# Aronszajn's intermediate Hamiltonians, which keep a few squares of a positive perturbation: 6 electrons in 5 orbitals of indole

Indole (C₈H₇N, SMILES c1ccc2[nH]ccc2c1, with its heavy atoms numbered from the left). Bond lengths in Å: C6–C7 1.36; C6–H14 1.07. We keep 6 electrons in 5 localized RHF/6-31G orbitals, and freeze the other 56. Filled in the mean field: 1 = σ(C6–H14), 2 = p(N), 3 = π(C6–C7). Empty: 4 = π*(C6–C7), 5 = σ*(C6–H14). The exchange integrals (pq|pq) listed below are rounded up, to keep the repulsion positive.

H = Σ h_pq E_pq + ½ Σ (pq|rs) (E_pq E_rs − δ_qr E_ps), where E_pq = a†_p↑ a_q↑ + a†_p↓ a_q↓. It is defined by these rounded integrals, in units of 5 millihartree, with h_pq = h_qp and (pq|rs) = (qp|rs) = (rs|pq). Any others are zero.
h11 = −531, h22 = −427, h33 = −404, h44 = −355, h55 = −344, h15 = −46, h23 = −37, h24 = −8, h34 = −54
(11|11) = 140, (11|22) = 55, (11|33) = 71, (11|44) = 77, (11|55) = 131, (22|22) = 115, (22|33) = 55, (22|44) = 63, (22|55) = 55, (33|33) = 86, (33|44) = 86, (33|55) = 70, (44|44) = 92, (44|55) = 76, (55|55) = 133
(12|12) = 1, (13|13) = 4, (14|14) = 6, (15|15) = 33, (23|23) = 3, (24|24) = 9, (25|25) = 1, (34|34) = 24, (35|35) = 3, (45|45) = 4
(11|15) = 2, (11|23) = 8, (11|24) = 8, (11|34) = 22, (22|15) = 9, (22|23) = 3, (22|24) = −17, (22|34) = 9, (33|15) = 14, (33|23) = 2, (33|24) = 9, (33|34) = −2, (44|15) = 17, (44|23) = 3, (44|24) = 7, (44|34) = 1, (55|15) = −2, (55|23) = 8, (55|24) = 7, (55|34) = 21
(12|13) = 1, (12|14) = 1, (12|35) = 1, (12|45) = 1, (13|14) = 4, (13|25) = 1, (13|35) = 2, (13|45) = 3, (14|25) = 1, (14|35) = 3, (14|45) = 4, (15|23) = 3, (15|24) = 3, (15|34) = 7, (23|24) = 1, (23|34) = 7, (25|35) = 1, (25|45) = 1, (35|45) = 3

Proved bounds are rounded outwards, and the gaps between them come from the printed numbers. Means, estimates and other approximate numbers below are rounded one at a time, so a list of them can miss its exact total in the last digit, and one that shows as zero may just be small.

Let E be the lowest energy of 6 electrons in a singlet. The plan is to write H = B + V, where B's spectrum is known and V is positive, and then to keep just enough of V. We use the whole space to decide what to keep. But the proof needs V's action on only a few states, so it also works when there are infinitely many, provided that B has only finitely many levels, and no continuum, below E. Write n1 = E_11, T12 = E_12 + E_21 and so on.

## A trial state

H is small enough to diagonalize numerically, so we use the ground state and its energy to choose a short trial state, allowing up to nine configurations and 30 determinants in all. For an upper bound, mix these configurations, where |2↑↓20⟩ means a†_1↑ a†_1↓ a†_2↑ a†_3↓ a†_4↑ a†_4↓ acting on the vacuum, and so on:
φ1 = |22200⟩
φ2 = |22020⟩
φ3 = |02202⟩
φ4 = |↑2↓↑↓⟩ − |↑2↓↓↑⟩ − |↓2↑↑↓⟩ + |↓2↑↓↑⟩
φ5 = |20220⟩
φ6 = |02022⟩
φ7 = |02220⟩
φ8 = |2↑↓20⟩ − |2↓↑20⟩
φ9 = |↑↑2↓↓⟩ − 2|↑↓2↑↓⟩ + |↑↓2↓↑⟩ + |↓↑2↑↓⟩ − 2|↓↑2↓↑⟩ + |↓↓2↑↑⟩
The determinant |22200⟩ has the energy −2·531 − 2·427 − 2·404 + 140 + 115 + 86 + 4·55 + 4·71 + 4·55 − 2·1 − 2·4 − 2·3 = −1675. By the Slater–Condon rules, the lower triangle of ⟨φi|H + 1675|φj⟩ is
φ1: 0
φ2: 24, 144
φ3: 33, 0, 365
φ4: −20, −2, −2, 920
φ5: 9, 3, 0, 0, 281
φ6: 0, 33, 24, −20, 0, 511
φ7: 6, 4, 4, 6, 1, 3, 340
φ8: 0, −26, 0, 2, −28, 0, −2, 340
φ9: 18, 0, 12, −90, 12, 0, −6, −24, 3594
Take ψ = 200 φ1 − 33 φ2 − 18 φ3 + 4 φ4 − 6 φ5 + 3 φ6 − 3 φ7 − 3 φ8 − φ9. Then ⟨ψ|H + 1675|ψ⟩ = −319839 and ⟨ψ|ψ⟩ = 41561, so E ≤ −1675 − 319839/41561 ≤ −1682.69.

## Choosing the solvable part

Taking V to be the whole repulsion would leave a lowest energy of about −2819, which is far too low. So put only the repulsion of the density's fluctuation into V. That is ½ Σ (pq|rs) δE_pq δE_rs, with each δE measured from its mean in φ1, and an exact Cholesky factorization shows that it is a sum of squares. What it leaves of H is
−1406 − 91 n1 − 41.5 n2 − 40 n3 + 29.5 n4 + 81 n5 + T15 − 14.5 T23 − 7.5 T24 + 0.5 T34
Squaring a_p ± a_q and its adjoint bounds each ±T_pq by n_p + n_q, by 4 − n_p − n_q, and so by 2. Use the first if φ1 has fewer than two electrons in p and q, the second if it has more, and otherwise 2. Putting those squares into V too leaves
B = −1482 − 91 n1 − 27 n2 − 25.5 n3 + 29.5 n4 + 81 n5

From here on, measure energies from −1675, so that the upper bound from ψ is −7.69. With the occupations written in a row, the lowest of B's 50 singlet levels are
−94 for 22200, −39 for 22110, −37.5 for 21210, 12.5 for 22101, 14 for 21201, 16 for 22020
Each square that we keep will have rank one, so adding it to B can lift only one level past a given energy. So a tight bound needs a square for each level of B below E. If no level lies between E and the energy of ψ, that is three squares.

## Keeping one square

Since V = H − B is positive, the Cauchy–Schwarz inequality gives V ≥ V|ψ⟩⟨ψ|V/⟨ψ|V|ψ⟩. More generally, for several states u,
V ≥ Σ V|u_j⟩ (S⁻¹)_jk ⟨u_k|V, with S_jk = ⟨u_j|V|u_k⟩,
because the difference is (1 − R)† V (1 − R), for R = Σ |u_j⟩ (S⁻¹)_jk ⟨u_k|V. Call B plus the right-hand side H′. It acts on each u just as H does, so it is best to start with a good trial state.
For the normalized ψ, V has a mean of about 80.0, and Vψ has a length of about 88.1, with 92% of its weight on 22200 and 6.5% on 02202, leaving out any smaller parts.

The lowest levels of H′ are now about −39.00, −37.57 and −7.73. In its lowest state, the part of V that has been left out has a mean of about 132.22.

## The second square

Let w be the lowest state of H′, normalized, and V′ the part of V that is left out. Adding a state χ to the u raises the energy of w by ⟨χ|V′|w⟩²/⟨χ|V′|χ⟩, but the lowest level can't rise past the present second one. For each new square, we evaluate that formula for every configuration of up to six determinants that the u don't already span. The leading candidates are those in the top three, either by that formula or by their weight in w. Here are the leading candidates out of 50 configurations, with computed values.

|22200⟩: weight 0.000 in w, raises its energy by 0.22, new lowest level −38.93
|22↑↓0⟩ − |22↓↑0⟩: weight 1.000 in w, raises its energy by 132.20, new lowest level −37.58
|2↑2↓0⟩ − |2↓2↑0⟩: weight 0.000 in w, raises its energy by 1.60, new lowest level −38.99
|02↑↓2⟩ − |02↓↑2⟩: weight 0.000 in w, raises its energy by 7.07, new lowest level −37.57

Take χ1 = |22↑↓0⟩ − |22↓↑0⟩, which raises the energy of w the most, since we choose by that while the second level is below the upper bound. For the normalized χ1, V has a mean of about 132.0, and Vχ1 has a length of about 138.4, with 91% of its weight on 22110 and 5.7% on 02112, leaving out any smaller parts.

The lowest levels of H′ are now about −37.58, −7.75 and 12.50. In its lowest state, the part of V that has been left out has a mean of about 142.93.

## The third square

|22200⟩: weight 0.003 in w, raises its energy by 0.11, new lowest level −37.55
|2↑2↓0⟩ − |2↓2↑0⟩: weight 0.985 in w, raises its energy by 142.92, new lowest level −7.87
|20220⟩: weight 0.000 in w, raises its energy by 4.66, new lowest level −36.77
|02202⟩: weight 0.000 in w, raises its energy by 0.00, new lowest level −37.58
|0↑2↓2⟩ − |0↓2↑2⟩: weight 0.000 in w, raises its energy by 6.41, new lowest level −33.37

Take χ2 = |2↑2↓0⟩ − |2↓2↑0⟩. For the normalized χ2, V has a mean of about 146.5, and Vχ2 has a length of about 156.3, with 88% of its weight on 21210, 5.1% on 20220 and 4.5% on 01212, leaving out any smaller parts.

The lowest levels of H′ are now about −7.87, 12.50 and 12.94. In its lowest state, the part of V that has been left out has a mean of about 0.26.
The lowest level is now within about 12% of the upper bound, which is our rule for stopping.

## Proving the bound

Completing squares in two different orders shows that the number of levels of H′ below L is the number of levels of B below L, less the number of negative eigenvalues of the Weinstein–Aronszajn matrix
W_jk = S_jk + ⟨u_j|V (B − L)⁻¹ V|u_k⟩.
Take L = −7.87, which has three levels of B below it. With the states as written, and not normalized, the lower triangle of W is about
ψ: −5664.8
χ1: −645.01, −848.55
χ2: −2432.0, −231.65, −1051.7
Gaussian elimination in exact arithmetic, on the unrounded matrix, gives pivots of about −5665, −775 and −4.9, of which three are negative. So H′ has no level below L, and E ≥ −1675 − 7.87 = −1682.87.

## Result

So −1682.87 ≤ E ≤ −1682.69 is proved for this Hamiltonian. The window is 0.18 wide (about 0.90 millihartree), against the 7.69 by which the upper bound lies below the mean-field determinant. Diagonalizing in floating point gives E ≈ −1682.79, which isn't part of the proof.

# The same method for 6 electrons in 5 orbitals of disulfane

Disulfane (H₂S₂, SMILES SS, with its heavy atoms numbered from the left). Bond lengths in Å: S1–S2 2.04; S2–H4 1.34. We keep 6 electrons in 5 localized RHF/def2-SVP orbitals, and freeze the other 28. Filled in the mean field: 1 = σ(S2–H4), 2 = σ(S1–S2), 3 = sp(S1). Empty: 4 = σ*(S1–S2), 5 = σ*(S2–H4). The exchange integrals (pq|pq) listed below are rounded up, to keep the repulsion positive.

H = Σ h_pq E_pq + ½ Σ (pq|rs) (E_pq E_rs − δ_qr E_ps), where E_pq = a†_p↑ a_q↑ + a†_p↓ a_q↓. It is defined by these rounded integrals, in units of 10 millihartree, with h_pq = h_qp and (pq|rs) = (qp|rs) = (rs|pq). Any others are zero.
h11 = −243, h22 = −263, h33 = −236, h44 = −191, h55 = −165, h12 = −14, h13 = 1, h14 = 8, h15 = −9, h23 = −22, h24 = −3, h25 = −5, h34 = −14, h35 = 1, h45 = 4
(11|11) = 64, (11|22) = 34, (11|33) = 20, (11|44) = 32, (11|55) = 55, (22|22) = 56, (22|33) = 35, (22|44) = 45, (22|55) = 33, (33|33) = 58, (33|44) = 36, (33|55) = 20, (44|44) = 41, (44|55) = 32, (55|55) = 52
(12|12) = 2, (13|13) = 1, (14|14) = 2, (15|15) = 13, (23|23) = 3, (24|24) = 11, (25|25) = 2, (34|34) = 5, (45|45) = 2
(11|12) = 1, (11|13) = −1, (11|14) = −1, (11|15) = −4, (11|23) = 1, (11|24) = −8, (11|25) = 2, (11|34) = 3, (11|45) = −1, (22|12) = 2, (22|14) = −2, (22|15) = 6, (22|23) = 4, (22|25) = 1, (22|34) = 5, (22|45) = −1, (33|14) = −2, (33|15) = 2, (33|24) = 10, (33|34) = −2, (33|45) = −1, (44|12) = 1, (44|14) = −1, (44|15) = 5, (44|23) = 2, (44|34) = 3, (55|13) = −1, (55|15) = −5, (55|23) = 1, (55|24) = −7, (55|25) = 2, (55|34) = 3
(12|14) = −1, (12|15) = 1, (12|24) = −1, (12|25) = 1, (12|45) = −1, (14|25) = −1, (14|45) = 1, (15|24) = −3, (15|25) = −1, (15|34) = 1, (23|24) = 1, (23|34) = 3, (24|25) = −1, (24|34) = −1, (25|45) = −1

Let E be the lowest energy of 6 electrons in a singlet.

## A trial state

H is small enough to diagonalize numerically, so we use the ground state and its energy to choose a short trial state, allowing up to nine configurations and 30 determinants in all. For an upper bound, mix these configurations, where |2↑↓20⟩ means a†_1↑ a†_1↓ a†_2↑ a†_3↓ a†_4↑ a†_4↓ acting on the vacuum, and so on:
φ1 = |22200⟩
φ2 = |02202⟩
φ3 = |20220⟩
φ4 = |22020⟩
φ5 = |↑↑2↓↓⟩ − 2|↑↓2↑↓⟩ + |↑↓2↓↑⟩ + |↓↑2↑↓⟩ − 2|↓↑2↓↑⟩ + |↓↓2↑↑⟩
φ6 = |2↑↓20⟩ − |2↓↑20⟩
φ7 = |↑220↓⟩ − |↓220↑⟩
φ8 = |22↑↓0⟩ − |22↓↑0⟩
φ9 = |↑↓202⟩ − |↓↑202⟩
The determinant |22200⟩ has the energy −2·243 − 2·263 − 2·236 + 64 + 56 + 58 + 4·34 + 4·20 + 4·35 − 2·2 − 2·1 − 2·3 = −962. By the Slater–Condon rules, the lower triangle of ⟨φi|H + 962|φj⟩ is
φ1: 0
φ2: 13, 142
φ3: 11, 0, 121
φ4: 5, 0, 3, 143
φ5: −18, −12, −12, 0, 1680
φ6: 2, 0, −30, −22, −6, 226
φ7: 4, 2, 0, 0, 0, 0, 162
φ8: −2, 0, −2, 8, 0, 28, 4, 126
φ9: 2, −22, 0, 0, 0, 0, 4, 0, 294
Take ψ = 200 φ1 − 18 φ2 − 19 φ3 − 8 φ4 + 2 φ5 − 5 φ6 − 5 φ7 + 4 φ8 − 3 φ9. Then ⟨ψ|H + 962|ψ⟩ = −113313 and ⟨ψ|ψ⟩ = 40947, so E ≤ −962 − 113313/40947 ≤ −964.76.

## Choosing the solvable part

Taking V to be the whole repulsion would leave a lowest energy of about −1497, which is far too low. So put only the repulsion of the density's fluctuation into V. That is ½ Σ (pq|rs) δE_pq δE_rs, with each δE measured from its mean in φ1, and an exact Cholesky factorization shows that it is a sum of squares. What it leaves of H is
−712 − 48 n1 − 50 n2 − 43.5 n3 + 4.5 n4 + 16.5 n5 − 9 T12 − 0.5 T13 − 0.5 T14 + 2.5 T15 − 13.5 T23 + 0.5 T24 − T25 − 3 T34 + T35 − 1.5 T45
Squaring a_p ± a_q and its adjoint bounds each ±T_pq by n_p + n_q, by 4 − n_p − n_q, and so by 2. Use the first if φ1 has fewer than two electrons in p and q, the second if it has more, and otherwise 2. Putting those squares into V too leaves
B = −821 − 38.5 n1 − 27.5 n2 − 29.5 n3 + 3 n4 + 15 n5

From here on, measure energies from −962, so that the upper bound from ψ is −2.76. With the occupations written in a row, the lowest of B's 50 singlet levels are
−50 for 22200, −19.5 for 21210, −17.5 for 22110, −8.5 for 12210, −7.5 for 21201, −5.5 for 22101, 3.5 for 12201, 11 for 20220, 13 for 21120
Each square that we keep will have rank one, so adding it to B can lift only one level past a given energy. So a tight bound needs a square for each level of B below E. If no level lies between E and the energy of ψ, that is six squares.

## Keeping one square

For the normalized ψ, V has a mean of about 45.4, and Vψ has a length of about 47.3, with 97% of its weight on 22200, leaving out any smaller parts.

The lowest levels of H′ are now about −19.52, −17.50 and −8.52. In its lowest state, the part of V that has been left out has a mean of about 87.20.

## The second square

Here are the leading candidates out of 50 configurations, with computed values.

|22200⟩: weight 0.002 in w, raises its energy by 0.19, new lowest level −19.47
|22↑↓0⟩ − |22↓↑0⟩: weight 0.000 in w, raises its energy by 1.69, new lowest level −19.48
|2↑2↓0⟩ − |2↓2↑0⟩: weight 0.998 in w, raises its energy by 87.19, new lowest level −17.54
|2↑20↓⟩ − |2↓20↑⟩: weight 0.000 in w, raises its energy by 0.03, new lowest level −19.52
|↑22↓0⟩ − |↓22↑0⟩: weight 0.000 in w, raises its energy by 1.41, new lowest level −19.34

Take χ1 = |2↑2↓0⟩ − |2↓2↑0⟩. For the normalized χ1, V has a mean of about 87.5, and Vχ1 has a length of about 90.5, with 94% of its weight on 21210, 2.1% on 01212 and 1.8% on 22110, leaving out any smaller parts.

The lowest levels of H′ are now about −17.54, −8.66 and −8.16. In its lowest state, the part of V that has been left out has a mean of about 77.35.

## The third square

|22200⟩: weight 0.000 in w, raises its energy by 1.12, new lowest level −17.25
|22↑↓0⟩ − |22↓↑0⟩: weight 0.980 in w, raises its energy by 77.35, new lowest level −8.68
|2↑↓20⟩ − |2↓↑20⟩: weight 0.000 in w, raises its energy by 1.79, new lowest level −17.15
|↑22↓0⟩ − |↓22↑0⟩: weight 0.000 in w, raises its energy by 0.02, new lowest level −17.54
|02↑↓2⟩ − |02↓↑2⟩: weight 0.000 in w, raises its energy by 1.45, new lowest level −16.86

Take χ2 = |22↑↓0⟩ − |22↓↑0⟩. For the normalized χ2, V has a mean of about 80.5, and Vχ2 has a length of about 84.3, with 91% of its weight on 22110, 2.8% on 21120, 2.4% on 02112 and 2.0% on 21210, leaving out any smaller parts.

The lowest levels of H′ are now about −8.68, −8.16 and −5.89. In its lowest state, the part of V that has been left out has a mean of about 69.03.

## The fourth square

|22200⟩: weight 0.000 in w, raises its energy by 0.02, new lowest level −8.67
|↑22↓0⟩ − |↓22↑0⟩: weight 0.981 in w, raises its energy by 69.01, new lowest level −8.16
|↑220↓⟩ − |↓220↑⟩: weight 0.000 in w, raises its energy by 0.00, new lowest level −8.68
|↑↓220⟩ − |↓↑220⟩: weight 0.000 in w, raises its energy by 0.64, new lowest level −8.54
|022↑↓⟩ − |022↓↑⟩: weight 0.000 in w, raises its energy by 1.50, new lowest level −8.19

Take χ3 = |↑22↓0⟩ − |↓22↑0⟩. For the normalized χ3, V has a mean of about 71.5, and Vχ3 has a length of about 73.8, with 94% of its weight on 12210, 2.6% on 02211 and 1.8% on 21210, leaving out any smaller parts.

The lowest levels of H′ are now about −8.16, −5.89 and −2.18. In its lowest state, the part of V that has been left out has a mean of about 71.60.

## The fifth square

|22200⟩: weight 0.139 in w, raises its energy by 0.26, new lowest level −8.11
|22↑0↓⟩ − |22↓0↑⟩: weight 0.029 in w, raises its energy by 0.06, new lowest level −8.16
|2↑20↓⟩ − |2↓20↑⟩: weight 0.828 in w, raises its energy by 68.70, new lowest level −6.37
|↑220↓⟩ − |↓220↑⟩: weight 0.000 in w, raises its energy by 1.12, new lowest level −8.02
|↑↓202⟩ − |↓↑202⟩: weight 0.000 in w, raises its energy by 0.95, new lowest level −7.85

Take χ4 = |2↑20↓⟩ − |2↓20↑⟩. For the normalized χ4, V has a mean of about 88.5, and Vχ4 has a length of about 91.6, with 93% of its weight on 21201 and 2.7% on 22101, leaving out any smaller parts.

The lowest levels of H′ are now about −6.37, −2.47 and 3.22. In its lowest state, the part of V that has been left out has a mean of about 68.59.

## The sixth square

|22200⟩: weight 0.218 in w, raises its energy by 0.10, new lowest level −6.36
|22↑0↓⟩ − |22↓0↑⟩: weight 0.752 in w, raises its energy by 68.21, new lowest level −3.40
|2↑↓↑↓⟩ − |2↑↓↓↑⟩ − |2↓↑↑↓⟩ + |2↓↑↓↑⟩: weight 0.000 in w, raises its energy by 1.49, new lowest level −6.09
2|2↑↑↓↓⟩ − |2↑↓↑↓⟩ − |2↑↓↓↑⟩ − |2↓↑↑↓⟩ − |2↓↑↓↑⟩ + 2|2↓↓↑↑⟩: weight 0.000 in w, raises its energy by 1.78, new lowest level −6.04
|02202⟩: weight 0.001 in w, raises its energy by 0.00, new lowest level −6.37

Take χ5 = |22↑0↓⟩ − |22↓0↑⟩. For the normalized χ5, V has a mean of about 93.5, and Vχ5 has a length of about 98.5, with 90% of its weight on 22101, 5.5% on 21111 and 2.3% on 21201, leaving out any smaller parts.

The lowest levels of H′ are now about −3.40, 3.21 and 10.98. In its lowest state, the part of V that has been left out has a mean of about 1.97.

## The seventh square

|22200⟩: weight 0.966 in w, raises its energy by 0.18, new lowest level −3.37
|20220⟩: weight 0.005 in w, raises its energy by 0.17, new lowest level −3.38
|202↑↓⟩ − |202↓↑⟩: weight 0.002 in w, raises its energy by 0.23, new lowest level −3.36
|20202⟩: weight 0.003 in w, raises its energy by 0.47, new lowest level −3.31
2|↑2↑↓↓⟩ − |↑2↓↑↓⟩ − |↑2↓↓↑⟩ − |↓2↑↑↓⟩ − |↓2↑↓↑⟩ + 2|↓2↓↑↑⟩: weight 0.002 in w, raises its energy by 0.24, new lowest level −3.34
|02202⟩: weight 0.008 in w, raises its energy by 0.00, new lowest level −3.40

Take χ6 = |20202⟩. For the normalized χ6, V has a mean of about 165.0, and Vχ6 has a length of about 168.2, with 96% of its weight on 20202 and 2.3% on 21102, leaving out any smaller parts.

The lowest levels of H′ are now about −3.31, 3.22 and 10.98. In its lowest state, the part of V that has been left out has a mean of about 1.51.
More squares could raise the bound further, but we allow only seven.

## Proving the bound

Take L = −3.32, which has six levels of B below it. With the states as written, and not normalized, the lower triangle of W is about
ψ: −67397
χ1: 1093.9, −815.10
χ2: 605.47, −240.61, −735.10
χ3: 663.84, −364.29, −15.338, −1831.1
χ4: 7872.5, 94.480, 8.2503, 72.259, −3740.7
χ5: −14972, 10.866, 0.28098, 7.3338, −1888.4, −7895.6
χ6: 1834.1, 1.5203, −0.41562, 1.1812, −6.7653, 0.54273, 899.38
Gaussian elimination in exact arithmetic, on the unrounded matrix, gives pivots of about −67397, −797, −663, −1655, −2757, 485 and −66, of which six are negative. So H′ has no level below L, and E ≥ −962 − 3.32 = −965.32.

## Result

So −965.32 ≤ E ≤ −964.76 is proved for this Hamiltonian. The window is 0.56 wide (about 5.6 millihartree), against the 2.76 by which the upper bound lies below the mean-field determinant. Diagonalizing in floating point gives E ≈ −964.99, which isn't part of the proof.